Bose–Bose mixture on the three-leg ladder at filling 1/4 + 1/4

Each site of the infinite three-leg ladder (A sites on the middle leg, B sites on the outer two) holds any number of bosons a and b, with n = n_a + n_b. An A site (1/3 of all) has 2 middle bonds and 2 rung bonds, and a B site has 2 outer bonds and 1 rung bond.
H = −Σ_middle K_ij − Σ_outer K_ij − 3 Σ_rung K_ij + Σ u_i, with K_ij = a_i†a_j + ¼b_i†b_j + h.c. and u = 20n_a(n_a − 1) + 40n_b(n_b − 1) + 30n_a n_b.
Bound e, the lowest energy per site at mean density ⟨n_a⟩ = 1/4 and ⟨n_b⟩ = 1/4.

Bounds and percentage ranges are rounded outwards (lower ends down, upper ends up), and the tail's coefficients down. Gaps and other percentages come from the printed numbers.

Anderson's bound writes H as a sum of overlapping cluster Hamiltonians h, each at least its lowest level. A chemical potential handles the density: replacing u by v = u + 3.47n_a − 1.17n_b shifts e by 0.575. Each h conserves N = Σ n, so small N can be diagonalized (levels at or near the minimum are rounded down, to certified floors). For the tail of large N, h is bounded by a sum of one-site floors, since K_ij ≤ κ_i + κ_j with κ = n_a + ¼n_b, and minimizing over the composition gives u ≥ (115/6)n² − 20n_a − 40n_b. Of the coefficients of n_a and n_b, the lower is used for n.
A middle bond has h = −K₁₂ + (1/8)(v₁ + v₂). On |a, b⟩, |ab, 0⟩ (symmetrized) it is [0.2875, −5/4; −5/4, 4.0375]. For N = 0…4 the lowest levels, with their (N_a, N_b), are 0, −0.5663 (1, 0), −0.317 (0, 2), 2.863 (1, 2), 7.347 (2, 2). For whole n the floor is (115/48)n² − 5.39625n ≥ 8n − 18.627 on each end, so h ≥ 8N − 37.254, which is at least 2.746 from N = 5 on.
An outer bond has h = −K₁₂ + 0.2(v₁ + v₂). On |a, b⟩, |ab, 0⟩ (symmetrized) it is [0.46, −5/4; −5/4, 6.46]. For N = 0…4 the lowest levels, with their (N_a, N_b), are 0, −0.4841 (0, 1), −0.4837 (0, 2), 5.208 (1, 2), 12.432 (2, 2). For whole n the floor is (23/6)n² − 8.484n ≥ 10n − 21.635 on each end, so h ≥ 10N − 43.27, which is at least 6.73 from N = 5 on.
A rung bond, from A to B, has h = −3K₁₂ + (3/8)v₁ + 0.6v₂. On |0, ab⟩, |b, a⟩, |a, b⟩, |ab, 0⟩ it is [19.38, −3/4, −3, 0; −3/4, 1.64325, 0, −3; −3, 0, 0.59925, −3/4; 0, −3, −3/4, 12.1125]. For N = 0…4 the lowest levels, with their (N_a, N_b), are 0, −1.3337 (1, 0), −1.201 (0, 2), 10.3 (1, 2), 29.062 (2, 2). For whole n the floor is 7.1875n² − 16.189n ≥ 20n − 43.8795 on A and 11.5n² − 25.452n ≥ 20n − 44.904 on B, so h ≥ 20N − 88.7835, which is at least 11.2165 from N = 5 on.
So e ≥ −0.575 + 1/3 × (−0.5663) + 2/3 × (−0.4841) + 2/3 × (−1.3337) ≥ −1.976.

For the star of bonds around an A site, let h be 0.71u + 2.01n_a − 0.74n_b at the centre, plus the mean of 0.12u + 0.1n_a − 0.02n_b − K over its 2 middle neighbours, plus the mean of 0.86u + 2.22n_a − 1.02n_b − 4.56K over its 2 rung neighbours. For N = 0…7 the lowest levels, with their (N_a, N_b), are 0, −1.814 (1, 0), −2.042 (2, 0), −2.0634 (0, 3), −2.0634 (0, 4), −1.853 (0, 5), −0.026 (1, 5), 1.825 (2, 5), and none is below 6.032 from there to N = 13. For whole n the floor is 13.608n² − 30.53n ≥ 9n − 25.922 on the centre, 1.15n² − 2.535n ≥ 9n − 28.925 on each of 2 tips and (989/120)n² − 18.28n ≥ 9n − 21.594 on each of 2 tips, so h ≥ 9N − 126.96, which is at least −0.96 from N = 14 on.
For the star of bonds around a B site, let h be 0.36u + 0.98n_a − 0.23n_b at the centre, plus the mean of 0.21u + 0.46n_a − 0.06n_b − K over its 2 outer neighbours, plus 0.085u + 0.22n_a − 0.02n_b − 0.72K for its rung neighbour. For N = 0…5 the lowest levels, with their (N_a, N_b), are 0, −0.475 (1, 0), −0.4789 (2, 0), −0.466 (0, 3), −0.331 (0, 4), 2.379 (1, 4), and none is below 5.697 from there to N = 8. For whole n the floor is 6.9n² − 15.06n ≥ 5.7n − 13.92 on the centre, 2.0125n² − 4.355n ≥ 5.7n − 12.06 on each of 2 tips and (391/240)n² − 3.6n ≥ 5.7n − 13.2375 on one tip, so h ≥ 5.7N − 51.2775, which is at least 0.0225 from N = 9 on.
The stars add up to H with u replaced by u + 2.55n_a − 0.8n_b, so e ≥ −0.4375 + 1/3 × (−2.0634) + 2/3 × (−0.4789) ≥ −1.445.

Trial states bound e from above. The best Gutzwiller product of one-site states that was found has probabilities P(0), P(1), … ≈ 0.491, 0.506, 0.003, <0.001, … with |⟨a⟩| = 0.37 and |⟨b⟩| = 0.40 on B, and 0.528, 0.467, 0.005, <0.001, … with |⟨a⟩| = 0.47 and |⟨b⟩| = 0.32 on A. From its unrounded amplitudes, on-site energy 0.126 and hopping −1.206 give e ≤ −1.080. Products of clusters of 2 sites, holding 1/4 of the outer bonds and 1/2 of the rung bonds, give −1.146. Matrix-product states of bond dimension 2, 4, 8 and 12 give −1.232, −1.258, −1.283 and −1.299.

In the table, a cluster's bonds first have equal weights within a class, each with its share of its ends. Then each u, n_a, n_b and bond gets its own weight. The chemical potential is optimized for every entry. Sectors up to the listed N (lower for a row's smaller clusters) are certified one by one, on symmetric states, which hold the lowest level by Perron–Frobenius. Gaps from the reweighted bounds to −1.299 are relative to T = 1.38, the size of the hopping energy in the matrix-product state.
clusters | sites | N ≤ | states in the largest sector | e ≥ (equal) | e ≥ (reweighted) | gap | seconds
bonds | 2, 2, 2 | 18 | 100 | −1.976 | −1.901 | 44% | 4
pairs of adjacent bonds of one class | 3, 3, 3 | 8 | 117 | −1.669 | −1.593 | 21% | 1
4-rings | 4 | 10 | 1568 | −1.500 | −1.500 | 15% | 1
stars | 5, 4 | 13 | 19100 | −1.503 | −1.436 | 9.9% | 29

Once averaged over the lattice's symmetries, a state has the same ⟨n⟩, ⟨u⟩ and ⟨K⟩ throughout each class, and reweighting exploits that. The optimum of the equally weighted stars has these uncertified averages:
part | averages | its best share of the class's u or K
α: 1 A site of degree 4 | ⟨n⟩ = 0.47, ⟨u⟩ = 0.17 | 0.70
β: 2 A sites of degree 1 | ⟨n⟩ = 0.44, ⟨u⟩ = 0.17 | 0.13
γ: 2 B sites of degree 1 | ⟨n⟩ = 0.33, ⟨u⟩ = 0.05 | 0.43
2 middle bonds α–β | ⟨K⟩ = 0.64 | 1.00
2 rung bonds α–γ | ⟨K⟩ = 0.72 | 0.76
δ: 1 B site of degree 3 | ⟨n⟩ = 0.54, ⟨u⟩ = 0.02 | 0.36
ε: 2 B sites of degree 1 | ⟨n⟩ = 0.77, ⟨u⟩ = 0.04 | 0.21
ζ: 1 A site of degree 1 | ⟨n⟩ = 0.59, ⟨u⟩ = 0.02 | 0.17
2 outer bonds δ–ε | ⟨K⟩ = 0.19 | 1.00
1 rung bond δ–ζ | ⟨K⟩ = 0.39 | 0.24
After reweighting, ⟨u⟩ = 0.11 on A sites, ⟨u⟩ = 0.04 on B sites, ⟨K⟩ = 0.45 on middle bonds, ⟨K⟩ = 0.53 on rung bonds and ⟨K⟩ = 0.43 on outer bonds. Leaving the weights of n, of u or of the bonds unoptimized gives −1.475, −1.437 or −1.439. With all weights free, also making equivalent sites agree on every P(n) up to n = 4 adds nothing visible. Thus −1.436 ≤ e ≤ −1.299, and the Gutzwiller bound is too high by 15% to 26% of T.

With the hopping scaled by s, using reweighted 4-rings:
s | e ≥ | Gutzwiller e ≤
1/4 | −0.361 | −0.246
1/2 | −0.731 | −0.508
3/4 | −1.111 | −0.786
5/4 | −1.895 | −1.389
3/2 | −2.298 | −1.712
2 | −3.122 | −2.398
As e is concave in s, the true hopping energy at s = 1 is at least (−3.122 + 1.299)/1 = −1.823 and at most (−1.299 + 0.361)/0.75 < −1.250.